Three-index conditions on a few orbitals: triplet o-benzyne (C₆H₄), (8e, 8o)

The model geometry, chosen for the triplet, is planar C2v, with these bond lengths in Å: C1–C2 1.40; C1–C6, C2–C3 1.38; C3–C4, C5–C6 1.41; C4–C5 1.39; C3–H1, C6–H4 1.09; C4–H2, C5–H3 1.09. Angles: C5–C4–C3 120°, H2–C4–C3 120°, H1–C3–C4 121°. H is the Coulomb Hamiltonian of 8 electrons in the 8 natural orbitals of a ³B₂ CASSCF/cc-pVDZ solution, with 16 inner orbitals (9 a₁, 7 b₂) kept full. This finite model is defined by its integrals in double precision, and its lower bounds say nothing about the continuum.

Orbitals (C2v labels; main atomic weights):
1 (b₁): π(C–C); C4/C5 2p 42%, C3/C6 2p 33%
2 (a₂): π(C–C); C3/C6 2p 66%, C1/C2 2p 18%
3 (b₁): π(C1–C2, C4–C5); C1/C2 2p 55%, C4/C5 2p 43%
4 (a₁): in-plane π(C1–C2); C1/C2 2p 83%, C1/C2 2s 13%
5 (b₂): in-plane π*(C1–C2); C1/C2 2p 69%, C1/C2 2s 24%
6 (a₂): π*(C1–C2, C4–C5); C1/C2 2p 54%, C4/C5 2p 44%
7 (b₁): π*(C–C); C3/C6 2p 66%, C1/C2 2p 19%
8 (a₂): π*(C–C); C4/C5 2p 40%, C3/C6 2p 33%

The determinant Φ with occupations |22211000⟩ and unpaired spins up lies at −229.4076 hartree. E is H's lowest triplet eigenvalue, in millihartree (mEh) from there, and −E will be called the correlation energy. On which orbitals must T1 and T2′ be imposed to mend the DQG lower bound?

Energy bounds are rounded outwards (lower ones down, upper ones up). The gaps and percentages that follow come from the printed numbers.

⟨H⟩ is linear in the one- and two-electron density matrices (the moments), so its minimum under conditions that every state obeys is a lower bound, here certified in interval arithmetic. The minimizing moments are called the optimum. With annihilators a, occupations n = a†a and their total N, ⟨B†B⟩ ≥ 0 for any linear combination B of monomials aa (D), a†a† (Q) or a†a (G). For aaa (T1) or a†aa (T2), the three-electron terms cancel in ⟨B†B + BB†⟩ ≥ 0. T2′ is ⟨B†B + CC†⟩ ≥ 0, where C is of type a†aa and B adds single annihilators to it. With S_z = S = 1, the sum rules are ⟨X(N↑ − 5)⟩ = ⟨X(N↓ − 3)⟩ = ⟨XS₊⟩ = 0 for X = 1 or a†a.

Full CI (596 ³B₂ functions) gives a state Ψ with the leading weights |22211000⟩ 0.860, |21111110⟩ 0.032, |22011200⟩ 0.022, |20211020⟩ 0.021, |12111101⟩ 0.013, |11211011⟩ 0.012 and occupations 1.957, 1.894, 1.882, 1.007, 0.993, 0.118, 0.108, 0.041. Ψ proves E ≤ −80.200 and is numerically exact, so a lower bound's gap to that is its own slack. DQG gives E ≥ −94.72 in 0.5 s, a gap of 14.52 mEh, or 18% of the correlation energy.

Restricted to k orbitals, T1 and T2′ are matrices with one row for each operator, or C(2k,3) + 2k C(2k,2) + 2k rows. The DQG optimum, with (uncertified) occupations 1.946, 1.876, 1.859, 1.022, 0.987, 0.135, 0.123, 0.052, violates them by over 10⁻⁵ on 2 of the 28 pairs, 30 of the 56 triples and 70 of the 70 quadruples of orbitals. An eigenvalue is the least value of a condition's mean square over B with coefficients of norm 1. Each line below adds the conditions on one of the most violated sets to DQG, or on all sets of a size at once, as separate matrices.
orbitals | rows | lowest eigenvalue | E ≥ | DQG gap closed
{1,8} | 32 | −0.0059 | −94.63 | 0.6%
{4,5} | 32 | −0.0040 | −94.51 | 1.4%
{2,6,8} | 116 | −0.013 | −94.38 | 2.3%
{1,3,7} | 116 | −0.013 | −94.39 | 2.3%
{3,7,8} | 116 | −0.013 | −94.48 | 1.7%
{1,2,7,8} | 288 | −0.015 | −92.99 | 12%
{1,3,6,8} | 288 | −0.014 | −93.48 | 8.5%
{2,5,6,8} | 288 | −0.014 | −94.36 | 2.5%
{1,2,6,8} | 288 | −0.014 | −94.12 | 4.1%
all pairs | 896 | – | −94.42 | 2.1%
all triples | 6496 | – | −93.64 | 7.4%

Now grow the best of those quadruples, 1, 2 [π(C–C)] and 7, 8 [π*(C–C)], by adding each time the orbital that exposes the lowest eigenvalue. The DQG optimum violates T1 on the set. Take B₁ = a₈↑a₇↓a₇↑ and B₂ = a₈↑a₂↓a₂↑ (braces are anticommutators).
rounded mean of | Ψ | DQG
{B₁†, B₁} = n₇↑n₇↓n₈↑ + (1−n₇↑)(1−n₇↓)(1−n₈↑) = 1 − n₇↑ − n₇↓ − n₈↑ + n₇↑n₇↓ + n₇↑n₈↑ + n₇↓n₈↑ | 0.907 | 0.918
{B₂†, B₂} = n₂↑n₂↓n₈↑ + (1−n₂↑)(1−n₂↓)(1−n₈↑) | 0.035 | 0.019
{B₁†, B₂} = [n₈↑ + (1−n₈↑)]a†₇↑a†₇↓a₂↓a₂↑ = a†₇↑a†₇↓a₂↓a₂↑ | −0.145 | −0.145
In the last column the cross term's size exceeds the Cauchy–Schwarz limit √(0.918×0.019) = 0.132. For B = B₁ + 6B₂, ⟨B†B + BB†⟩ = 0.918 + 36×0.019 − 12×0.145 = −0.138, against 0.427 in Ψ.
The DQG optimum violates T2′ on the set. Take B₁ = a†₈↓a₈↑a₂↑ and B₂ = a†₁↓a₂↑a₁↑.
rounded mean of | Ψ | DQG
{B₁†, B₁} = n₂↑n₈↑(1−n₈↓) + (1−n₂↑)(1−n₈↑)n₈↓ = n₈↓ + n₂↑n₈↑ − n₂↑n₈↓ − n₈↑n₈↓ | 0.0133 | 0.0039
{B₂†, B₂} = n₁↑(1−n₁↓)n₂↑ + (1−n₁↑)n₁↓(1−n₂↑) | 0.0102 | 0.0004
{B₁†, B₂} = −[n₂↑ + (1−n₂↑)]a†₁↓a†₈↑a₈↓a₁↑ = −a†₁↓a†₈↑a₈↓a₁↑ | −0.0035 | −0.0050
In the last column the cross term's size exceeds the Cauchy–Schwarz limit √(0.0039×0.0004) = 0.0012. For B = B₁ + B₂, ⟨B†B + BB†⟩ = 0.0039 + 0.0004 − 2×0.0050 = −0.0057, against 0.0165 in Ψ. With 288 rows on {1,2,7,8} (0.6 s), E ≥ −92.99: 12% of the DQG gap is closed.

Adding orbital 3, 4, 5 or 6 would expose an eigenvalue of −0.010, −0.0022, −0.0016 or −0.010, so 6 [π*(C1–C2, C4–C5)] is next. The previous optimum violates T1 on the enlarged set. Take B₁ = a₈↓a₆↑a₁↑ and B₂ = a₇↓a₆↑a₂↑.
rounded mean of | Ψ | optimum
{B₁†, B₁} = n₁↑n₆↑n₈↓ + (1−n₁↑)(1−n₆↑)(1−n₈↓) = 1 − n₁↑ − n₆↑ − n₈↓ + n₁↑n₆↑ + n₁↑n₈↓ + n₆↑n₈↓ | 0.0090 | 0.0101
{B₂†, B₂} = n₂↑n₆↑n₇↓ + (1−n₂↑)(1−n₆↑)(1−n₇↓) | 0.0051 | 0.0028
{B₁†, B₂} = [n₆↑ + (1−n₆↑)]a†₁↑a†₈↓a₇↓a₂↑ = a†₁↑a†₈↓a₇↓a₂↑ | −0.0035 | −0.0064
In the last column the cross term's size exceeds the Cauchy–Schwarz limit √(0.0101×0.0028) = 0.0053. For B = B₁ + 2B₂, ⟨B†B + BB†⟩ = 0.0101 + 4×0.0028 − 4×0.0064 = −0.0043, against 0.0154 in Ψ.
The previous optimum violates T2′ on the enlarged set. Take B₁ = a†₁↑a₆↓a₂↓ and B₂ = a†₂↑a₆↓a₁↓.
rounded mean of | Ψ | optimum
{B₁†, B₁} = (1−n₁↑)n₂↓n₆↓ + n₁↑(1−n₂↓)(1−n₆↓) = n₁↑ − n₁↑n₂↓ − n₁↑n₆↓ + n₂↓n₆↓ | 0.0328 | 0.0384
{B₂†, B₂} = n₁↓(1−n₂↑)n₆↓ + (1−n₁↓)n₂↑(1−n₆↓) | 0.0113 | 0.0003
{B₁†, B₂} = −[n₆↓ + (1−n₆↓)]a†₂↑a†₂↓a₁↓a₁↑ = −a†₂↑a†₂↓a₁↓a₁↑ | −0.0088 | −0.0107
In the last column the cross term's size exceeds the Cauchy–Schwarz limit √(0.0384×0.0003) = 0.0034. For B = B₁ + 3B₂, ⟨B†B + BB†⟩ = 0.0384 + 9×0.0003 − 6×0.0107 = −0.0231, against 0.0817 in Ψ. With 580 rows on {1,2,6,7,8} (0.8 s), E ≥ −91.04: 25% of the DQG gap is closed.

Adding orbital 3, 4 or 5 would expose an eigenvalue of −0.018, −0.0028 or −0.0030, so 3 [π(C1–C2, C4–C5)] is next. The previous optimum violates T1 on the enlarged set. Take B₁ = a₈↓a₃↓a₁↑, B₂ = a₇↓a₃↓a₂↑ and B₃ = a₆↓a₃↓a₃↑.
rounded mean of | Ψ | optimum
{B₁†, B₁} = n₁↑n₃↓n₈↓ + (1−n₁↑)(1−n₃↓)(1−n₈↓) = 1 − n₁↑ − n₃↓ − n₈↓ + n₁↑n₃↓ + n₁↑n₈↓ + n₃↓n₈↓ | 0.0084 | 0.0088
{B₂†, B₂} = n₂↑n₃↓n₇↓ + (1−n₂↑)(1−n₃↓)(1−n₇↓) | 0.0057 | 0.0051
{B₃†, B₃} = n₃↑n₃↓n₆↓ + (1−n₃↑)(1−n₃↓)(1−n₆↓) | 0.0070 | 0.0030
{B₁†, B₂} = [n₃↓ + (1−n₃↓)]a†₁↑a†₈↓a₇↓a₂↑ = a†₁↑a†₈↓a₇↓a₂↑ | −0.0035 | −0.0062
{B₁†, B₃} = [n₃↓ + (1−n₃↓)]a†₁↑a†₈↓a₆↓a₃↑ = a†₁↑a†₈↓a₆↓a₃↑ | −0.0036 | −0.0055
{B₂†, B₃} = [n₃↓ + (1−n₃↓)]a†₂↑a†₇↓a₆↓a₃↑ = a†₂↑a†₇↓a₆↓a₃↑ | −0.0016 | −0.0032
For B = B₁ + B₂ + B₃, the last column gives ⟨B†B + BB†⟩ = 0.0088 + 0.0051 + 0.0030 − 2×0.0062 − 2×0.0055 − 2×0.0032 = −0.0129, against 0.0037 in Ψ.
The previous optimum violates T2′ on the enlarged set. Take B₁ = a†₇↓a₆↑a₁↑, B₂ = a†₈↓a₇↑a₃↑ and B₃ = a†₇↓a₈↑a₃↑, with {B₁†, B₂} = 0.
rounded mean of | Ψ | optimum
{B₁†, B₁} = n₁↑n₆↑(1−n₇↓) + (1−n₁↑)(1−n₆↑)n₇↓ = n₇↓ + n₁↑n₆↑ − n₁↑n₇↓ − n₆↑n₇↓ | 0.0501 | 0.0574
{B₂†, B₂} = n₃↑n₇↑(1−n₈↓) + (1−n₃↑)(1−n₇↑)n₈↓ | 0.0329 | 0.0319
{B₃†, B₃} = n₃↑(1−n₇↓)n₈↑ + (1−n₃↑)n₇↓(1−n₈↑) | 0.0109 | 0.0030
{B₁†, B₃} = [(1−n₇↓) + n₇↓]a†₁↑a†₆↑a₈↑a₃↑ = a†₁↑a†₆↑a₈↑a₃↑ | −0.0112 | −0.0135
{B₂†, B₃} = −[n₃↑ + (1−n₃↑)]a†₇↑a†₇↓a₈↓a₈↑ = −a†₇↑a†₇↓a₈↓a₈↑ | −0.0076 | −0.0115
For B = B₁ + B₂ + 3B₃, the last column gives ⟨B†B + BB†⟩ = 0.0574 + 0.0319 + 9×0.0030 − 6×0.0135 − 6×0.0115 = −0.0337, against 0.0683 in Ψ. With 1,024 rows on {1,2,3,6,7,8} (2.0 s), E ≥ −83.07: 80% of the DQG gap is closed.

Adding orbital 4 or 5 would expose an eigenvalue of −0.0026 or −0.0050, so 5 [in-plane π*(C1–C2)] is next. With 1,652 rows on {1,2,3,5,6,7,8} (2.9 s), E ≥ −82.69: 83% of the DQG gap is closed.

Orbital 4 [in-plane π(C1–C2)] comes last. With 2,496 rows on {1,2,3,4,5,6,7,8} (6.9 s), E ≥ −80.949: 95% of the DQG gap is closed, and 0.749 mEh (0.93% of the correlation energy) is left.

Leaving one orbital out loses part of the full gain, from DQG to T1 and T2′ on all orbitals:
orbital | occupation in Ψ | E ≥ | share of the full gain lost
1 [π(C–C)] | 1.957 | −90.37 | 68%
2 [π(C–C)] | 1.894 | −90.12 | 67%
3 [π(C1–C2, C4–C5)] | 1.882 | −89.78 | 64%
4 [in-plane π(C1–C2)] | 1.007 | −82.69 | 13%
5 [in-plane π*(C1–C2)] | 0.993 | −82.65 | 12%
6 [π*(C1–C2, C4–C5)] | 0.118 | −89.59 | 63%
7 [π*(C–C)] | 0.108 | −89.87 | 65%
8 [π*(C–C)] | 0.041 | −90.71 | 71%

So 6 of the 8 orbitals, with 41% of the rows, bring 85% of what all 8 gain.